Pairing of 16 active electrons in shells of a cubic grain: quasi-spin bounds

Above two frozen levels, the model keeps four levels at ε = 0, 2, 3, 5 (in model units), with room for Ω = 3, 3, 1, 6 time-reversed pairs. All 16 electrons are paired (seniority 0). With p_j pairs in level j, and S₊ = Σ S_j₊ creating a pair in any state,
H = 4 p₂ + 6 p₃ + 10 p₄ − G S₊S₋, G = 0.4.
Bound the lowest energy E in this sector.

Bounds are rounded outwards (lower ones down, upper ones up), and the terms that go into them to the safe side. Gaps come from the printed numbers, unless stated otherwise.

The levels are quasi-spins 3/2, 3/2, 1/2, 3, with S_j₊S_j₋ = p_j(Ω_j − p_j + 1). The Fermi sea p = (3, 3, 1, 1) gives E ≤ 28 − 0.4·(3·1 + 3·1 + 1·1 + 1·6) = 22.8. The total quasi-spin is ≤ 13/2, so its Casimir gives S₊S₋ ≤ 8·6 = 48 and E ≥ 28 − 0.4·48 = 8.8. The state φ that attains 48 fills each level to 8/13, and has energy (8/13)·78 − 19.2 ≤ 28.80.

Schur complement. The state φ draws 8 of 13 places without replacement, so its energy variance is (8·5/12)·[684/13 − (78/13)²] ≤ 55.385. Orthogonal to φ the quasi-spin is ≤ 11/2, so S₊S₋ ≤ 7·5 and H ≥ 28 − 0.4·35 = 14. The lower root of (28.8 − E)(14 − E) = 55.385 gives E ≥ 10.90.

Barta. No off-diagonal element of H is positive, so E is at least the least local energy Hψ/ψ of any ψ > 0. With the amplitude Π x_j^p_j on each placement of the 8 pairs, Hψ/ψ = Σ 2ε_j p_j − G[8 + (Σ p_j/x_j)(Σ (Ω_j − p_j) x_j)]. For x = 1, 0.69, 0.63, 0.25, the five lowest of the 28 fillings p and the highest are
(0, 2, 0, 6): 68 − 0.4·(8 + 26.899·4.32) ≥ 18.31
(2, 0, 0, 6): 60 − 0.4·(8 + 26·3.7) ≥ 18.32
(3, 3, 1, 1): 28 − 0.4·(8 + 12.936·1.25) ≥ 18.33
(1, 1, 0, 6): 64 − 0.4·(8 + 26.45·4.01) ≥ 18.37
(3, 3, 0, 2): 32 − 0.4·(8 + 15.348·1.63) ≥ 18.79
(0, 3, 1, 4): 58 − 0.4·(8 + 21.9352·3.5) ≥ 24.09
So E ≥ 18.31.

Cauchy–Schwarz. Here the hole ordering S₊S₋ = S₋S₊ + 3 does better. With weights w = 0.12, 0.2, 0.1, 0.58 of sum 1, S₋S₊ ≤ Σ S_j₋S_j₊/w_j, so H ≥ Σ f_j(p_j) − 1.2 with convex f_j:
f₁ = −(0.4/0.12)(p + 1)(3 − p), increments −3.33, 3.33, 10.00
f₂ = 4 p − (0.4/0.2)(p + 1)(3 − p), increments 2.00, 6.00, 10.00
f₃ = 6 p − (0.4/0.1)(p + 1)(1 − p), increments 10.00
f₄ = 10 p − (0.4/0.58)(p + 1)(6 − p), increments 7.24, 8.62, 10.00, 11.38, 12.76, 14.14
The 8 smallest increments end at 10.00 (next: 10.00) and give p = (3, 3, 0, 2), so E ≥ 0 + 12 − 4 + 11.724 − 1.2 ≥ 18.52.

Two-level pieces. Write H as a sum of three pieces, each with one step of the spectrum and a share of G, so that E is at least the sum of their minima. With q pairs above level k, a piece is tridiagonal in q, for two quasi-spins that Perron–Frobenius makes maximal.
k | piece | quasi-spins | q | lowest ≥
1 | 4 q − 0.024 S₊S₋ | 3/2, 5 | 5 to 8 | 19.194
2 | 2 q − 0.116 S₊S₋ | 3, 7/2 | 2 to 7 | 1.045
3 | 4 q − 0.26 S₊S₋ | 7/2, 3 | 1 to 6 | −1.637
Piece 1 has diagonal (19.208, 23.184, 27.256, 31.424) and off-diagonal −0.024·(√90, √112, √72). Shifted by −19.194, its pivots are 0.0140, 0.287, 7.84, 12 > 0.
Piece 2 has diagonal (1.912, 3.1, 4.752, 6.868, 9.448, 12.492) and off-diagonal −0.116·(√90, √160, √180, 12, √70). Shifted by −1.045, its pivots are 0.867, 0.658, 0.436, 0.267, 1.14, 11 > 0.
Piece 3 has diagonal (0.62, 2.28, 4.98, 8.72, 13.5, 19.32) and off-diagonal −0.26·(√70, 12, √180, √160, √90). Shifted by 1.637, its pivots are 2.26, 1.82, 1.27, 0.773, 1.15, 16 > 0.
Summing all three, E ≥ 18.60.

The projected BCS state (S₁₊ + 0.62 S₂₊ + 0.43 S₃₊ + 0.16 S₄₊)⁸|0⟩/8! has a squared norm of about 0.00368, the t⁸ coefficient of (1 + t)³ (1 + 0.3844 t)³ (1 + 0.1849 t) (1 + 0.0256 t)⁶. It has ⟨p⟩ ≈ 2.87, 2.67, 0.788, 1.68 and, from unrounded values, Σ 2ε_j⟨p_j⟩ ≤ 32.1629 and ⟨S₊S₋⟩ ≥ 30.9126, so E ≤ 32.1629 − 0.4·30.9126 ≤ 19.798. Barta's least and greatest local energies Hψ/ψ for a converged ψ > 0 (28 components, 10 ms) give 19.773 ≤ E ≤ 19.774, with ⟨p⟩ ≈ 2.87, 2.67, 0.793, 1.67. That upper bound is a gain of 3.026 on the sea, of which this projected state misses 0.79%.

The column G = 0.4 gives the gap from each lower bound above to 19.774, as a share of that gain. The other two use their own gains, and retuned, unrounded bounds.
method | G = 0.1 | G = 0.4 | G = 1.6 | time
Casimir | 2775% | 363% | 45% | <1 ms
Schur | 3843% | 293% | 12% | <1 ms
Barta | 152% | 48% | 2.5% | 20 ms
Cauchy–Schwarz | 0.61% | 41% | 48% | 30 ms
two-level pieces | 85% | 39% | 2.0% | 20 ms